The best shape of cluster for the extended Hubbard model on the Union Jack lattice at n = 4/3

Spin-½ electrons move on an infinite two-dimensional lattice with sites A and B in each cell. Each cell's bonds, with the far end's cell offset in brackets, are of two types:
  α (half-diagonals): A–B, B–A(1,0), B–A(0,1), B–A(1,1), with t = 1, V = −0.5
  β (sides): A–A(1,0), A–A(0,1), with t = 0.25, V = −0.12
Coordination numbers are 8 for A, and 4 for B.

  H = Σ_bonds [−t T_ij + V n_i n_j] + Σ_sites U d_i,

with T_ij = Σ_σ (c†_iσ c_jσ + h.c.), n_i = n_i↑ + n_i↓ and d_i = n_i↑ n_i↓. Here U = 4. There are n = 4/3 electrons per site, or 8/3 per cell, and e is the ground-state energy per site.

Which of these clusters of six sites gives the highest lower bound on e? Sites are named by position, so B10 is site B of cell (1,0).
  (a) A00 A01 B02 A11 A12 A22
  (b) A01 B02 B10 A11 A12 A22
  (c) A02 B02 B10 A11 A12 A21
  (d) A00 B00 A01 A02 B02 A11
  (e) A01 B10 A11 B11 A21 A31
  (f) B00 A01 B01 B10 A11 B11
  (g) A00 B00 A01 B01 A02 A11
  (h) B00 A01 B01 A10 B10 A11
  (i) A00 B00 A01 B01 A10 A11

Bounds are rounded outwards (lower ones down, upper ones up). Gaps come from the printed numbers.

Averaging a ground state over the lattice's symmetries keeps its energy and gives equivalent terms equal means. So if a cluster operator h has the same total coefficient, for each type of term, as one cell of H − μ Σ n_i, then 2e − (8/3)μ = ⟨h⟩, which is at least the lowest level λ of h over all sectors of particle number and Sᶻ. Each bound has its own best μ, and a cluster's means refer to a mixture of the lowest states of h with the right density. A cell has four α bonds and two β bonds, so with the sites numbered as listed, equal weights are:
cluster | bonds | shape | weight of a bond (α, β) | of a site (A, B)
(a) | α 35, β 12 24 45 56 | tree | 4, 1/2 | 1/5, 1
(b) | α 25 34, β 14 45 56 | tree | 2, 2/3 | 1/4, 1/2
(c) | α 12 25 34 36, β 15 45 46 | two triangles | 1, 2/3 | 1/4, 1/2
(d) | α 12 23 26 45, β 13 34 36 | two triangles, two dangling sites | 1, 2/3 | 1/4, 1/2
(e) | α 23 25 34 45, β 13 35 56 | two triangles, two dangling sites | 1, 2/3 | 1/4, 1/2
(f) | α 12 15 23 35 45 56, β 25 | two triangles, two dangling sites | 2/3, 2 | 1/2, 1/4
(g) | α 12 23 26 34 45 46, β 13 35 36 | four triangles | 2/3, 2/3 | 1/4, 1/2
(h) | α 12 14 16 23 36 45 56, β 26 46 | four triangles | 4/7, 1 | 1/3, 1/3
(i) | α 12 23 25 26 34 46, β 13 15 36 56 | five triangles | 2/3, 1/2 | 1/4, 1/2

Upper bounds come from trial states. Uncorrelated sites, filled at random so as to minimize just the on-site terms, have energy −148/225. A Hartree–Fock state (local spins up to 0.13, a net spin of 0.08 per site) gives e ≤ −1.5851. Separate strips holding 7/9 of the bonds, in matrix-product states of bond dimension 120, give e ≤ −1.6211. A gap is the distance from a lower bound to −1.6211, relative to the energy −148/225 + 1.6211 ≈ 0.9633 gained over the uncorrelated sites.

Each bound is at its best μ. N lists the particle numbers in one optimal mixture, with uncertified probabilities.
cluster | equal weights | optimized weights | gap | N | seconds
(a) | −3.1471 | −3.0073 | 144% | 7 (0.14), 8 (0.64), 9 (0.22) | 1
(b) | −3.0448 | −2.9540 | 138% | 8 (0.97), 9 (0.03) | 0.4
(c) | −2.6061 | −2.4174 | 83% | 8 (0.845), 9 (0.155) | 0.4
(d) | −2.6665 | −2.3100 | 72% | 5 (0.006), 6 (0.018), 7 (0.036), 8 (0.610), 9 (0.290), 10 (0.039), others (0.001) | 0.8
(e) | −2.7053 | −2.1669 | 57% | 6 (0.025), 7 (0.050), 8 (0.874), 9 (0.041), 10 (0.006), others (0.004) | 0.3
(f) | −2.2514 | −2.1324 | 53% | 8 (0.987), 9 (0.009), others (0.004) | 0.5
(g) | −2.2466 | −2.0687 | 46% | 7 (0.423), 8 (0.063), 9 (0.514) | 0.4
(h) | −2.1221 | −2.0182 | 41% | 8 | 0.5
(i) | −2.1817 | −2.0020 | 40% | 7 (0.37), 8 (0.32), 9 (0.15), 10 (0.16) | 0.4

Cluster (i) is best after optimization, while with equal weights (h) is best. Here a cluster with more bonds always gives the better optimized bound. Reweighting helps (e) most, by 0.5384.

The weights of (a), at μ = 3.23, round to
  h = −4 T_35 − 0.03 T_24 − 0.25 T_45 − 0.22 T_56 + 0.01 d_2 + 0.09 d_4 + 3.84 d_5 + 0.06 d_6 + 4 d_3 − 2 n_3 n_5 − 0.03 n_2 n_4 − 0.11 n_4 n_5 − 0.1 n_5 n_6 + 0.02 n_2 + 0.09 n_4 − 3.43 n_5 + 0.09 n_6 − 3.23 n_3.
With 0, 1, 2, … electrons the lowest levels are about 0.00, −7.34, −14.25, −14.42, −14.57, −14.602, −14.629, −14.629, −14.629, −14.627, −14.625, −14.37, −13.88. The proved minimum gives e ≥ [−14.6294 + 3.23 × 8/3]/2 ≥ −3.0081. A separate certificate, not shown, has less rounded coefficients, and its own minimum over all particle numbers gives −3.0073.

The weights of (h), at μ = 1.28, round to
  h = −1.25(T_12 + T_14)/2 − 0.89 T_16 − 0.78(T_23 + T_45)/2 − 1.08(T_36 + T_56)/2 − 0.5(T_26 + T_46)/2 + 1.72(d_2 + d_4)/2 + 2.28 d_6 + 2.67 d_1 + 1.33(d_3 + d_5)/2 − 0.31(n_1 n_2 + n_1 n_4)/2 − 0.35 n_1 n_6 − 0.27(n_2 n_3 + n_4 n_5)/2 − 1.07(n_3 n_6 + n_5 n_6)/2 − 0.24(n_2 n_6 + n_4 n_6)/2 − 1.04(n_2 + n_4)/2 − 0.24 n_6 − 1.67 n_1 + 0.39(n_3 + n_5)/2.
The levels are about 0.00, −2.62, −4.74, −5.58, −6.26, −6.86, −7.37, −7.445, −7.450, −7.438, −7.404, −6.85, −6.08. The proved minimum gives e ≥ [−7.4504 + 1.28 × 8/3]/2 ≥ −2.0186. A separate certificate with less rounded coefficients gives −2.0182.

For (i), at μ = 1.23, h is the sum over rows of the coefficient times the average of the operators.
operators | equal share | mean at equal shares (uncertified) | optimized coefficient, rounded
T_ij on α bonds, total −4:
  T_12, T_25 | 1/3 | 0.89 | −1.06
  T_23, T_26 | 1/3 | 0.66 | −1.77
  T_34, T_46 | 1/3 | 1.12 | −1.17
T_ij on β bonds, total −0.5:
  T_13, T_56 | 1/2 | 0.04 | −0.01
  T_15 | 1/4 | −0.75 | −0.1
  T_36 | 1/4 | −0.92 | −0.39
d_i on A, total 4:
  d_1, d_5 | 1/2 | 0.24 | 0.51
  d_3, d_6 | 1/2 | 0.55 | 3.49
d_i on B, total 4:
  d_2 | 1/2 | 0.46 | 3.22
  d_4 | 1/2 | 0.27 | 0.78
n_i n_j on α bonds, total −2:
  n_1 n_2, n_2 n_5 | 1/3 | 1.62 | −0.55
  n_2 n_3, n_2 n_6 | 1/3 | 2.09 | −0.91
  n_3 n_4, n_4 n_6 | 1/3 | 1.68 | −0.54
n_i n_j on β bonds, total −0.24:
  n_1 n_3, n_5 n_6 | 1/2 | 1.83 | 0.05
  n_1 n_5 | 1/4 | 1.46 | 0.04
  n_3 n_6 | 1/4 | 2.19 | −0.33
n_i on A, total −1.23:
  n_1, n_5 | 1/2 | 1.22 | −0.14
  n_3, n_6 | 1/2 | 1.52 | −1.09
n_i on B, total −1.23:
  n_2 | 1/2 | 1.41 | −1.13
  n_4 | 1/2 | 1.19 | −0.1
The levels are about 0.00, −2.55, −4.83, −5.70, −6.47, −7.05, −7.22, −7.286, −7.283, −7.282, −7.287, −6.65, −5.88. The proved minimum gives e ≥ [−7.2875 + 1.23 × 8/3]/2 ≥ −2.0038. A separate certificate with less rounded coefficients gives −2.0020. Equal weights let ⟨T_13⟩ exceed ⟨T_36⟩ by 0.96, and the optimum brings both to about −0.16.

The gap 0.3809 of (i) splits among the terms of H by the difference of their uncertified means:
term | coefficient per site | mean in the bound | in the best trial state | part of the gap
T_ij on α bonds | −2 | 0.806 | 0.606 | 0.400
T_ij on β bonds | −0.25 | −0.156 | −0.197 | 0.010
d_i on A | 2 | 0.419 | 0.425 | 0.012
d_i on B | 2 | 0.344 | 0.329 | −0.030
n_i n_j on α bonds | −1 | 1.724 | 1.734 | −0.010
n_i n_j on β bonds | −0.12 | 1.925 | 1.930 | −0.001

Two shapes can share H, each adding its own λ. Pairing (i) with (a), (b), (c), (d), (e), (f), (g) or (h) gains nothing at this precision.

Result: −2.0020 ≤ e ≤ −1.6211, a gap of 40%. The lower bound comes from the separate certificate for cluster (i). The best mean-field energy found, −1.5851, is too high by 0.0360 to 0.4169.

With U and V tripled, the optimized bounds become (a) −3.7701, (b) −3.7496, (c) −3.3392, (d) −3.2110, (e) −3.1923, (f) −3.1242, (g) −3.1239, (h) −3.1100 and (i) −3.1041, so the lead is unchanged.